Temple's bound with a proved gap for indolizine in the Hubbard model

The molecule is C₈H₇N, with the SMILES c1ccn2cccc2c1. Its nine heavy atoms, numbered in that order, have one π orbital each, and the 10 bonds are 1–2–…–9, 1–9 and 4–8. The Hamiltonian is H = −t Σ hᵢⱼ + Σ εᵢnᵢ + U Σ nᵢ↑nᵢ↓, where hᵢⱼ = Σσ (c†ᵢσ cⱼσ + h.c.) hops along a bond. Here t = 1 and U = 0.5, so energies are in units of t. The site energy εᵢ is −1.75 on nitrogen 4, and 0 elsewhere.

With 10 π electrons and total spin 0, this finite lattice model has 5,292 multiplets, with energies E₀ ≤ E₁ ≤ …. We bound E₀ from both sides, using only products of the Hamiltonian with vectors.

Bounds are rounded outwards: lower ones (including Temple's ρ) down, and upper ones (the mean energies) up. Differences and percentages come from the printed numbers.

Temple's inequality says that a state with mean energy m and variance σ² gives E₀ ≥ m − σ²/(ρ − m), provided that m < ρ ≤ E₁. It follows from ⟨(H − E₀)(H − ρ)⟩ ≥ 0. A Ritz value for E₁ is an upper bound, so it can't serve as ρ. But the repulsion is positive, so no level Eⱼ falls as U grows, with the site energies held fixed, and at U = 0 all are known. The Hückel levels are −3.01194, −1.57924, −1.45390, −0.90663, −0.32005, 0.79335, 1.12458, 1.61411 and 1.98972. Listing their occupations from the lowest up, the free singlets begin:

level | occupations | energy
E₀ | 22222 | −14.54352
E₁ | 222211 | −13.43012
E₂ | 2222101 | −13.09889
E₃ | 222121 | −12.84354
E₄ | 22221001 | −12.60936
E₅ | 2221201 | −12.51231
E₆ | 222202 | −12.31672

The free E₁ gives ρ = −13.431, but at U = 0.5 the best trial state has m = −13.157041, which is above it. So start from E₆ ≥ −12.317 and raise U in steps, with the start and the steps planned from the numerical low spectrum up to the final U. Eⱼ ≥ x means that at most j levels lie below x, so finding i of them in a window under x leaves at most j − i below the window, there and at all larger U. Residuals verify each value to 10⁻⁴ (0.05 s in all, without the planning).

U | known | eigenvalues found below that | conclusion
0.05 | E₆ ≥ −12.317 | −12.3632, −12.4603 | E₄ ≥ −12.461
0.1 | E₄ ≥ −12.461 | −12.5553 | E₃ ≥ −12.556
0.15 | E₃ ≥ −12.556 | −12.6588 | E₂ ≥ −12.659
0.25 | E₂ ≥ −12.659 | −12.7014 | E₁ ≥ −12.702

So ρ = −12.702 is valid at U = 0.5, whereas such a chain from E₃ or E₄ is estimated to end near −12.99 or −12.85. The trial states are Lanczos vectors grown from the free ground singlet, which has Σ⟨nᵢ↑nᵢ↓⟩ = 0.2554 + 0.2779 + 0.2185 + 0.6156 + 0.3098 + 0.2975 + 0.3518 + 0.2579 + 0.2624 = 2.8468, and so m ≈ −14.54352 + 0.5×2.8468. The tridiagonal matrix begins with −13.12, −7.62, −6.58, −4.96, −3.61 on its diagonal and 0.43, 1.60, 2.75, 3.88 beside it. Lehmann's bound is Temple's for the vector of the same Krylov space that makes it highest. Widths are shares of the 0.0370 that m gains in all.

Lanczos steps | m ≥ E₀ | σ² | ρ − m | Temple | width | Lehmann | width
0 | −13.120 | 0.187 | 0.418 | −13.57 | 1216% | −13.57 | 1216%
1 | −13.1538 | 0.0156 | 0.4518 | −13.189 | 95% | −13.186 | 87%
2 | −13.15639 | 0.00316 | 0.45439 | −13.1634 | 19% | −13.1621 | 15%
3 | −13.156848 | 0.000980 | 0.454848 | −13.1591 | 6.1% | −13.1584 | 4.2%
4 | −13.15698 | 0.000301 | 0.45498 | −13.15765 | 1.8% | −13.15743 | 1.2%
6 | −13.157033 | 0.000046 | 0.455033 | −13.15714 | 0.29% | −13.157094 | 0.16%
8 | −13.157041 | 0.0000132 | 0.455041 | −13.157071 | 0.081% | −13.157055 | 0.038%

Taking E₀ ≈ −13.157041, after no steps the upper bound is off by 0.037 and Temple's by 0.41. The inequality allows the admixed states to sit at ρ, 0.455 above E₀, while their typical excitation energy σ²/(m − E₀) is 0.187/0.037 ≈ 5.1. The numerical E₁ ≈ −11.995 in place of ρ would narrow Temple's last bracket by a factor of 2.55. Temple's last bound is −13.157071, and Lehmann's best gives −13.157055 ≤ E₀ ≤ −13.157041. This singlet is nondegenerate, with the next at least 0.455041 higher.